Moments of a positive wave function for a sextic potential on the line

(a) A particle on the line has H = −d²/dx² + V with V = x⁶ − x⁴ − 4x² (ħ²/2m = 1). E₀ is its lowest energy. Enclose E₀ by the method of Handy and Bessis, with no trial state.
(b) E₀ is its lowest energy among odd states. The rest is as in (a).

Bounds are rounded outwards (lower ones down, upper ones up). Gaps and percentages come from the rounded numbers as printed.

(a) The ground state has no node, so work among even states. By symmetry all formulas are written for x > 0.

The lowest eigenfunction ψ is positive, so μₙ = (x²ⁿ e^(x²/4 − x⁴/4), ψ) are moments of a positive measure; set μ₀ = 1. Moving H onto the test function gives Eμₙ = (H(x²ⁿ e^(x²/4 − x⁴/4)), ψ), which fixes each next moment.

Eμ₀ = −μ₀/2 − 5μ₁/4 gives μ₁ = (−4E − 2)/5. Now μ₁ ≥ 0, that is E ≤ −0.5.

Eμ₁ = −2μ₀ − 5μ₁/2 + 11μ₂/4 gives μ₂ = (−16E² − 48E + 20)/55. By Cauchy–Schwarz, μ₀μ₂ − μ₁² ≥ 0, that is −32E² − 52E + 7 ≥ 0. Its real zeros are near −1.7500 and 0.125. It is negative for E ≤ −1.76, so E₀ > −1.76.

Eμ₂ = −12μ₁ − 9μ₂/2 + 27μ₃/4 gives μ₃ = (−64E³ − 480E² − 2896E − 696)/1485. By Cauchy–Schwarz, μ₁μ₃ − μ₂² ≥ 0, that is −128E⁴ − 592E³ + 2908E² + 4568E + 141 ≥ 0. Its real zeros are near −7.12, −1.2892, −0.0315 and 3.81. It is negative on [−1.28, −0.5], so E₀ < −1.28.

Eμ₃ = −30μ₂ − 13μ₃/2 + 43μ₄/4 gives μ₄ = (−256E⁴ − 3584E³ − 75904E² − 233600E + 46704)/63855. By Cauchy–Schwarz, μ₂μ₄ − μ₃² ≥ 0, that is −512E⁶ − 5952E⁵ + 89456E⁴ + 577920E³ − 1154552E² − 2812620E + 34299 ≥ 0. Its real zeros are near −17.6, −6.47, −1.5588, 0.0121, 2.80 and 11.1. It is negative on [−1.76, −1.56], so E₀ > −1.56.

So −1.560 ≤ E₀ ≤ −1.280, a gap of 8.1% of the zero-point energy (3.45). Numerically (uncertified) E₀ ≈ −1.4299. On the same scale the lower bounds −1.760 and −1.560 miss it by 9.6% and 3.8%, and the upper bounds −0.500 and −1.280 by 27% and 4.3%.

(b) Writing ψ = xf(|x|) makes f a radial function in 3 dimensions, with ∇²f = f″ + 2f′/x and weight x². Below, x stands for |x|.

The lowest eigenfunction f is positive, so μₙ = (x²ⁿ e^(x²/4 − x⁴/4), f) are moments of a positive measure; set μ₀ = 1. Moving H onto the test function gives Eμₙ = (H(x²ⁿ e^(x²/4 − x⁴/4)), f), which fixes each next moment.

Eμ₀ = 3μ₁/4 − 3μ₀/2 gives μ₁ = (4E + 6)/3. Now μ₁ ≥ 0, that is E ≥ −1.5.

Eμ₁ = −6μ₀ − 7μ₁/2 + 19μ₂/4 gives μ₂ = (16E² + 80E + 156)/57. By Cauchy–Schwarz, μ₀μ₂ − μ₁² ≥ 0, that is −32E² − 84E − 27 ≥ 0. Its real zeros are near −2.25 and −0.3750. It is negative for E ≥ −0.37, so E₀ < −0.37.

Eμ₂ = −20μ₁ − 11μ₂/2 + 35μ₃/4 gives μ₃ = (64E³ + 672E² + 8464E + 12552)/1995. By Cauchy–Schwarz, μ₁μ₃ − μ₂² ≥ 0, that is −128E⁴ − 976E³ + 10036E² + 32664E + 18099 ≥ 0. Its real zeros are near −12.4, −2.08, −0.7268 and 7.55. It is negative on [−1.5, −0.73], so E₀ > −0.73.

So −0.73 ≤ E₀ ≤ −0.37, a gap of 8.4% of the height above the bottom of the well (4.31). Numerically (uncertified) E₀ ≈ −0.574. On the same scale the lower bounds −1.50 and −0.73 miss it by 21% and 3.6%, and the upper by 4.7%.